The order of the levels of a Cornell potential with a Gaussian contact term for strangeonium

In the continuum in three dimensions, H = −2∇² + V(r), in GeV and GeV⁻¹, for two quarks of mass 0.5, with V(r) = −0.5/r + 0.18r − 0.6e^(−r²). A level's label starts with its number of radial nodes plus one. In what order do the lowest levels come, and how short a proof does each step have?

Bounds are rounded outwards (lower ones down, upper ones up), and each staircase's heights away from the curve that it bounds, sometimes with an extra margin. Gaps between levels come from the printed numbers.

At a fixed energy ε, w = √r times the radial function obeys w″ = Qw in the variable ln r, with Q = (ℓ + ½)² + 0.5r²(V − ε). By Sturm's theorem its zeros count the sector's levels below ε, and raising Q can only remove zeros. So a staircase above Q can prove that one level is below ε, and a staircase below Q that the next is above. The table lists consecutive levels from a validated integration, with the running number of states, not counting spin. It then gives the uncertified kinetic energy, the gap to the next level, between the middles of their intervals and relative to the lower one's kinetic energy, a separating ε, and the fewest steps found for the two staircases, with at most 60 each and round radii.

level | E between | states | ⟨T⟩ | gap | ε | steps
1s | 0.7082 and 0.7083 | 1 | 0.424 | 123% | 1 | 6 + 3
1p | 1.2304 and 1.2305 | 4 | 0.495 | 52% | 1.31 | 14 + 10
2s | 1.4862 and 1.4863 | 5 | 0.613 | 22% | 1.55 | 35 + 9
1d | 1.6181 and 1.6182 | 10 | 0.599 | 41% | 1.69 | 13 + 8
2p | 1.8656 and 1.8657 | 13 | 0.690 | 13% | 1.93 | 29 + 23
1f | 1.9566 and 1.9567 | 20 | 0.701 | 19% | 2 | 19 + 32
3s | 2.0922 and 2.0923 | 21 | 0.789 | 12% | – | none found
2d | 2.1861 and 2.1862 | 26 | 0.780 | 10% | 2.24 | 31 + 22
1g | 2.2655 and 2.2656 | 35 | 0.797 | – | – | –

Two of these pairs of staircases are written out below. On a step of height ±k², let a be k times its length in ln r. Then y = w′/w becomes k(y + k tanh a)/(k + y tanh a) for +k², and k(y − k tan a)/(k + y tan a) for −k². A finite first step starts w at y = k, and the last step adds a zero if it's entered with y < −k. A wall is an infinitely high step, which starts w at zero or ends the count. Each row gives the radius where a step ends, its height (proved in interval arithmetic), a, the new y and the zeros so far. The proof itself uses unrounded a and y.

For 1p < 1.31, Q = 0.005(450 − 50r − 131r² + 18r³ − 60r²e^(−r²)), and a staircase above Q must give at least one zero:
r | height | a | y | zeros
1.15 | 2.26 | – | 1.503 | 0
1.8 | 1.13 | 0.4763 | 1.214 | 0
2.3 | 0.17 | 0.1011 | 0.9682 | 0
2.75 | −0.7 | 0.1495 | 0.7171 | 0
3.2 | −1.52 | 0.1868 | 0.4361 | 0
3.7 | −2.3 | 0.2202 | 0.09085 | 0
4.3 | −3.08 | 0.2637 | −0.3778 | 0
5.7 | −3.78 | 0.5480 | −1.775 | 0
6.4 | −2.58 | 0.1861 | −2.623 | 0
7.1 | −0.33 | 0.05963 | −3.653 | 0
7.9 | 3.78 | 0.2076 | −5.288 | 0
9.1 | 13.56 | 0.5207 | −11.26 | 0
12 | 60.46 | 2.151 | 9.019 | 1
∞ | wall | – | – | 1

For 2s > 1.31, Q = 0.005(50 − 50r − 131r² + 18r³ − 60r²e^(−r²)), and a staircase below Q must give at most one zero:
r | height | a | y | zeros
0.235 | 0.14 | – | 0.3742 | 0
0.55 | −0.14 | 0.3182 | 0.1888 | 0
0.86 | −0.5 | 0.3161 | −0.03909 | 0
1.25 | −1.01 | 0.3758 | −0.4424 | 0
1.7 | −1.68 | 0.3985 | −1.154 | 0
2.35 | −2.8 | 0.5418 | −3.695 | 0
7 | −6.13 | 2.702 | −1.488 | 1
8.2 | −2.73 | 0.2614 | −2.544 | 1
10 | 3.78 | 0.3858 | −3.524 | 1
∞ | 22.24 | – | k ≈ 4.716 | 1

For 1d < 1.69, Q = 6.25 − 0.25r − 0.845r² + 0.09r³ − 0.3r²e^(−r²), and a staircase above Q must give at least one zero:
r | height | a | y | zeros
2.2 | 6.26 | – | 2.502 | 0
3 | 2.56 | 0.4962 | 1.884 | 0
3.6 | 0.33 | 0.1047 | 1.448 | 0
4.2 | −1.4 | 0.1824 | 1.003 | 0
4.8 | −3.03 | 0.2324 | 0.5204 | 0
5.4 | −4.46 | 0.2487 | −0.01507 | 0
7.3 | −5.56 | 0.7109 | −2.057 | 0
8 | −3.74 | 0.1771 | −2.968 | 0
8.8 | −0.05 | 0.02131 | −4.145 | 0
9.7 | 6.46 | 0.2475 | −5.837 | 0
11 | 21.05 | 0.5770 | −10.21 | 0
14 | 84.1 | 2.212 | 14.45 | 1
∞ | wall | – | – | 1

For 2p > 1.69, Q = 0.005(450 − 50r − 169r² + 18r³ − 60r²e^(−r²)), and a staircase below Q must give at most one zero:
r | height | a | y | zeros
1.35 | 0.5 | – | 0.7071 | 0
1.9 | −0.7 | 0.2859 | 0.3694 | 0
2.4 | −2 | 0.3304 | −0.1061 | 0
3 | −3.7 | 0.4292 | −1.012 | 0
3.8 | −6 | 0.5790 | −3.581 | 0
9.1 | −10.4 | 2.816 | −1.813 | 1
11 | −2.2 | 0.2813 | −3.467 | 1
∞ | 17 | – | k ≈ 4.123 | 1